Bose–Bose mixture on the rectangular lattice at filling 1/2 + 1/2

Each site of the infinite rectangular lattice holds any number of bosons a and b, with n = n_a + n_b. A site has 2 horizontal bonds and 2 vertical bonds.
H = −Σ_horizontal K_ij − ½ Σ_vertical K_ij + Σ u_i, with K_ij = a_i†a_j + ¼b_i†b_j + h.c. and u = 4n_a(n_a − 1) + 8n_b(n_b − 1) + 4n_a n_b.
Bound e, the lowest energy per site at mean density ⟨n_a⟩ = 1/2 and ⟨n_b⟩ = 1/2.

Bounds and percentage ranges are rounded outwards (lower ends down, upper ends up). Gaps and other percentages come from the printed numbers.

Anderson's bound writes H as a sum of overlapping cluster Hamiltonians h, each at least its lowest level. A chemical potential handles the density: replacing u by v = u − n_b shifts e by −0.5. Each h conserves N = Σ n, so small N can be diagonalized (levels at or near the minimum are rounded down, to certified floors). For the tail of large N, h is bounded by a sum of one-site floors, since K_ij ≤ κ_i + κ_j with κ = n_a + ¼n_b, and minimizing over the composition gives u ≥ (7/2)n² − 4n_a − 8n_b. Of the coefficients of n_a and n_b, the lower is used for n.
A horizontal bond has h = −K₁₂ + (1/3)(v₁ + v₂). On |a, b⟩, |ab, 0⟩ (symmetrized) it is [−1/3, −5/4; −5/4, 1]. For N = 0…5 the lowest levels, with their (N_a, N_b), are 0, −1 (1, 0), −1.0834 (1, 1), −0.418 (2, 1), 0.882 (2, 2), 3.563 (3, 2). For whole n the floor is (7/6)n² − 3.25n ≥ 3n − 8.25 on each end, so h ≥ 3N − 16.5, which is at least 1.5 from N = 6 on.
A vertical bond has 1/2 times the h of a horizontal bond.
So e ≥ 0.5 − 1.0834 − 0.5417 ≥ −1.126.

Trial states bound e from above. The best Gutzwiller product of one-site states that was found has probabilities P(0), P(1), … ≈ 0.153, 0.698, 0.145, 0.004, <0.001, … with |⟨a⟩| = 0.60 and |⟨b⟩| = 0.47. From its unrounded amplitudes, on-site energy 0.768 and hopping −1.245 give e ≤ −0.477. Products of clusters of 2 sites, holding 1/2 of the horizontal bonds, give −0.505. Those of 3 sites, holding 2/3 of the horizontal bonds, give −0.516.

In the table, a cluster's bonds first have equal weights within a class, each with its share of its ends. Then each u, n_a, n_b and bond gets its own weight. The chemical potential is optimized for every entry. Sectors up to the listed N are certified one by one, on symmetric states, which hold the lowest level by Perron–Frobenius. Gaps from the reweighted bounds to −0.516 are relative to T = 1.25, the size of the hopping energy in the cluster product.
clusters | sites | N ≤ | states in the largest sector | e ≥ (equal) | e ≥ (reweighted) | gap | seconds
bonds | 2, 2 | 18 | 50 | −1.126 | −1.126 | 49% | 1
pairs of adjacent bonds of one class | 3, 3 | 10 | 225 | −0.873 | −0.856 | 27% | 1
4-rings | 4 | 12 | 1776 | −0.819 | −0.819 | 24% | 1

At the optimum the 4-site cluster has N = 4, and P(n) ≈ 0.131, 0.740, 0.127, 0.002, <0.001, …, against 0.148, 0.707, 0.141, 0.004, <0.001, … in the cluster product. Thus −0.819 ≤ e ≤ −0.516, and the Gutzwiller bound is too high by 3.1% to 28% of T.

With the hopping scaled by s, using reweighted pairs of adjacent bonds of one class:
s | e ≥ | Gutzwiller e ≤
1/4 | −0.058 | 0.000
1/2 | −0.238 | −0.012
3/4 | −0.517 | −0.193
5/4 | −1.231 | −0.806
3/2 | −1.628 | −1.162
2 | −2.457 | −1.920
As e is concave in s, the true hopping energy at s = 1 is at least (−2.457 + 0.516)/1 = −1.941 and at most (−0.516 + 0.058)/0.75 < −0.610.